A one-dimensional mixture of two Bose gases and one Fermi gas with contact repulsion

Spinless particles fill an infinite line, with ħ = 1, total density 1 and pair potentials λc δ(x − x′). We bound the ground-state energy per particle, E, at λ = 0.02, 0.2, 0.5 and 2.

Species | Density | Mass | c with A | c with B | c with C
A (boson) | 0.1 | 1 | 4 | 2 | 3
B (boson) | 0.3 | 1 | 2 | 2 | 1
C (fermion) | 0.6 | 1 | 3 | 1 | –

Bounds on E and e(γ) are rounded outwards (lower ones down, upper ones up). Gaps come from the printed numbers.

A Lieb–Liniger gas of density n, inverse mass μ and coupling g has the energy density μn³e(γ)/2, with γ = g/(μn). Here e rises from γ at weak coupling to π²/3, and is enclosed from its integral equation, at the unrounded γ. The lowest state of any symmetry is bosonic, so this is a lower bound for any set of species that share μ and g. Split H into such pieces, where the μ's of those that hold a species add to at most its 1/mass, and the g's of those that hold a pair to at most its λc. The pieces' energies add to a lower bound. Like fermions never meet, so their coupling counts as ∞.

λ | Piece | n | μ | g | γ | e(γ) ≥ | Energy
0.02 | ABC | 1 | 0.0053 | 0.02 | 3.77 | 1.5366 | 0.00407
0.02 | AB | 0.4 | 0.991 | 0.02 | 0.0505 | 0.045809 | 0.00145
0.02 | AC | 0.7 | 0.0036 | 0.04 | 15.9 | 2.6040 | 0.00161
0.02 | C | 0.6 | 0.9911 | ∞ | ∞ | 3.2898 | 0.35214
So E ≥ 0.3592.
0.2 | ABC | 1 | 0.053 | 0.2 | 3.77 | 1.5366 | 0.04072
0.2 | AB | 0.4 | 0.91 | 0.2 | 0.549 | 0.39593 | 0.01153
0.2 | AC | 0.7 | 0.0336 | 0.4 | 17.0 | 2.6417 | 0.01522
0.2 | C | 0.6 | 0.9134 | ∞ | ∞ | 3.2898 | 0.32453
So E ≥ 0.392.
0.5 | ABC | 1 | 0.13 | 0.5 | 3.85 | 1.552 | 0.1009
0.5 | AB | 0.4 | 0.78 | 0.493 | 1.58 | 0.8945 | 0.0223
0.5 | AC | 0.7 | 0.084 | 1 | 17.0 | 2.641 | 0.0380
0.5 | A | 0.1 | 0.006 | 0.007 | 11.7 | 2.416 | 7×10⁻⁶
0.5 | B | 0.3 | 0.09 | 0.007 | 0.259 | 0.2075 | 0.0003
0.5 | C | 0.6 | 0.786 | ∞ | ∞ | 3.289 | 0.2792
So E ≥ 0.440. Unused coupling: AB 0.007.
2 | ABC | 1 | 0.46 | 2 | 4.35 | 1.653 | 0.3802
2 | AB | 0.4 | 0.26 | 1.3 | 12.5 | 2.461 | 0.0205
2 | AC | 0.7 | 0.274 | 4 | 20.9 | 2.743 | 0.1289
2 | A | 0.1 | 0.006 | 0.7 | 1170 | 3.278 | 0.00001
2 | B | 0.3 | 0.28 | 0.7 | 8.33 | 2.177 | 0.0082
2 | C | 0.6 | 0.266 | ∞ | ∞ | 3.289 | 0.0945
So E ≥ 0.632. Unused coupling: AB 0.7.

From above, a group of species shares one Lieb–Liniger wavefunction, with μ averaged over its particles and g over its pairs. Groups that overlap are independent, and add the mean field λc n n′ for each two of their species. Separate domains divide the line; n is then the density inside one, and its energy is weighted by its share.

λ | Group | Domain (share) | n | μ | g | γ | e(γ) ≤ | Energy
0.02 | AB | 1 (1) | 0.4 | 1 | 0.0425 | 0.106 | 0.09229 | 0.00295
0.02 | C | 1 (1) | 0.6 | 1 | ∞ | ∞ | 3.290 | 0.35532
Mean field adds 0.00720, so E ≤ 0.3655.
0.2 | AB | 1 (1) | 0.4 | 1 | 0.425 | 1.06 | 0.6695 | 0.0214
0.2 | C | 1 (1) | 0.6 | 1 | ∞ | ∞ | 3.290 | 0.3553
Mean field adds 0.0720, so E ≤ 0.449.
0.5 | AB | 1 (1) | 0.4 | 1 | 17/16 | 2.66 | 1.258 | 0.0403
0.5 | C | 1 (1) | 0.6 | 1 | ∞ | ∞ | 3.290 | 0.3553
Mean field adds 0.1800, so E ≤ 0.576.
2 | A | 1 (0.11) | 10/11 | 1 | 8 | 8.80 | 2.219 | 0.0917
2 | B | 2 (0.89) | 30/89 | 1 | 4 | 11.9 | 2.428 | 0.0414
2 | C | 2 (0.89) | 60/89 | 1 | ∞ | ∞ | 3.290 | 0.4486
Mean field adds 0.4045, so E ≤ 0.987.

Method | λ = 0.02 | λ = 0.2 | λ = 0.5 | λ = 2
E ≥, pieces of one species (0.02 s per λ) | 0.3571 | 0.367 | 0.376 | 0.390
E ≥, pieces of up to two species (0.05 s) | 0.3585 | 0.384 | 0.423 | 0.572
E ≥, pieces of up to three species (0.06 s) | 0.3592 | 0.392 | 0.440 | 0.632
E ≤, all independent | 0.3656 | 0.452 | 0.587 | 1.231
E ≤, one group | 1.6450 | 1.645 | 1.645 | 1.645
E ≤, all apart | 0.4646 | 0.703 | 0.887 | 1.246
E ≤, best grouping | 0.3655 | 0.449 | 0.576 | 0.987
best gap/upper bound | 1.7% | 13% | 24% | 36%